Partition function of an Ising spin glass on a random cubic graph

Spins σ = ±1 on sites a to h have H = −ΣJσσ′ over 12 bonds.
J = 1: ab, eg
J = −1: bc, cg, fh
J = 2: af, bd
J = −2: ah, cd, dg, ef, eh
Bound ln Z at kT = 3.

Bounds are rounded outwards (lower ones down, upper ones up), and the gaps between them come from the printed numbers.

As a trial state, keep only the tree af, ah, bd, cd, dg, ef, eg. Correlations multiply along it, with t₁ = tanh(1/3) = 0.3215 and t₂ = tanh(2/3) = 0.5828, so the other bonds' J⟨σσ⟩ are: ab via fegd, t₁t₂⁴; bc via d, t₂²; cg via d, −t₂²; eh via fa, −2t₂³; fh via a, t₂². Gibbs–Bogoliubov adds (t₂² − 2t₂³ + t₁t₂⁴)/T to 8 ln 2 + 6 ln cosh(2/3) + ln cosh(1/3), so ln Z ≥ 6.838. Retuning the tree's correlations gives 6.881, with ef moving most, to −0.41.

If a random tree contains each bond with probability ρ, then H is the mean of tree models with couplings J/ρ, and convexity bounds ln Z from above. With the two trees
af, ah, bc, cd, cg, ef, eg
ab, af, bd, cd, dg, eh, fh
equally likely, ln Z ≤ 8 ln 2 + (9/2) ln cosh(2/3) + (5/2) ln cosh(4/3) ≤ 8.248. Weighting all spanning trees by Π|J| makes ρ = |J| times the effective resistance: 1/3 on fh; 41/95 on bc, cg; 3/5 on cd; 143/228 on af, ah, ef, eh; 63/95 on bd, dg; 13/19 on ab, eg. That gives 8.186.

Any n sites can hold Σρ ≤ n − 1, and within that limit the best ρ evens out |J|/ρ. Taking the densest part each time, and then contracting it, gives the bonds among a, e, f, h, with Σ|J| = 9 for three tree bonds; then the bonds among b, c, d, g, with Σ|J| = 8 for three tree bonds; then ab, eg, with Σ|J| = 2 for one tree bond. So ln Z ≤ 8 ln 2 + 3 ln cosh(1) + 3 ln cosh(8/9) + ln cosh(2/3) ≤ 8.110, whatever the signs.

Splitting Z by the relative signs of some spins merges them into one, which feels the sum of their fields. Each line bounds one branch's ln Z with its own best ρ, after any constant ΣJσσ′/T among the merged spins.
f = h: field −4e; −1/3 + 7 ln 2 + ln cosh(4/3) + 3 ln cosh(8/9) + 2 ln cosh(1/3) ≤ 6.3909
f = −h: field 4a; 1/3 + 7 ln 2 + ln cosh(4/3) + 3 ln cosh(8/9) + 2 ln cosh(1/3) ≤ 7.0576
f = h = a: field b − 4e; −1/3 + 6 ln 2 + ln cosh(4/3) + 3 ln cosh(8/9) + ln cosh(2/3) ≤ 5.7961
f = h = −a: field −b − 4e; −1/3 + 6 ln 2 + ln cosh(4/3) + 3 ln cosh(8/9) + ln cosh(2/3) ≤ 5.7961
f = −h = a: field b; 5/3 + 6 ln 2 + 3 ln cosh(8/9) + 2 ln cosh(1/3) ≤ 6.9904
f = −h = −a: field −b; −1 + 6 ln 2 + 3 ln cosh(8/9) + 2 ln cosh(1/3) ≤ 4.3238
f = h = a = c: field −2d − 4e − g; −1/3 + 5 ln 2 + ln cosh(4/3) + 2 ln cosh(1) + ln cosh(2/3) ≤ 4.915
f = h = a = −c: field 2b + 2d − 4e + g; −1/3 + 5 ln 2 + ln cosh(4/3) + 3 ln cosh(10/9) ≤ 5.403
f = h = −a = c: field −2b − 2d − 4e − g; −1/3 + 5 ln 2 + ln cosh(4/3) + 3 ln cosh(10/9) ≤ 5.403
f = h = −a = −c: field 2d − 4e + g; −1/3 + 5 ln 2 + ln cosh(4/3) + 2 ln cosh(1) + ln cosh(2/3) ≤ 4.915
f = −h = a = c: field −2d − g; 5/3 + 5 ln 2 + 2 ln cosh(5/6) + ln cosh(2/3) + ln cosh(1/3) ≤ 6.021
f = −h = a = −c: field 2b + 2d + g; 5/3 + 5 ln 2 + 3 ln cosh(1) + ln cosh(1/3) ≤ 6.489
f = −h = −a = c: field −2b − 2d − g; −1 + 5 ln 2 + 3 ln cosh(1) + ln cosh(1/3) ≤ 3.822
f = −h = −a = −c: field 2d + g; −1 + 5 ln 2 + 2 ln cosh(5/6) + ln cosh(2/3) + ln cosh(1/3) ≤ 3.355
The table sums Z over these branches and those of further splits, giving each its own retuned tree for the lower bound. The spins are picked greedily for the upper bound, in an untimed search. Gaps are relative to ln Z − 8 ln 2, which by enumeration is 1.567.
spins merged | ln Z ≥ | ln Z ≤ | gap | time
fh | 7.066 | 7.472 | 26% | 0.05 s
fha | 7.050 | 7.507 | 29% | 0.1 s
fhac | 7.056 | 7.529 | 30% | 0.2 s
fhacg | 7.107 | 7.124 | 1.1% | 0.07 s

Of four rings of 3 bonds, cdg and efh are frustrated; of two rings of 4 bonds, all are frustrated. Enumeration gives the levels −13 (×2), −11 (×8), −9 (×14), −7 (×18), … and ln Z = 7.112. Bethe's choice ρ = 1 gives 7.270, which the bounds already show to be too high. At other temperatures, without branching, ln Z is bounded as follows.
T | tree ≥ | exact | reweighted ≤
12 | 5.63 | 5.66 | 5.73
6 | 5.89 | 5.98 | 6.25
3/2 | 10.16 | 10.39 | 13.57
3/4 | 18.24 | 18.30 | 26.04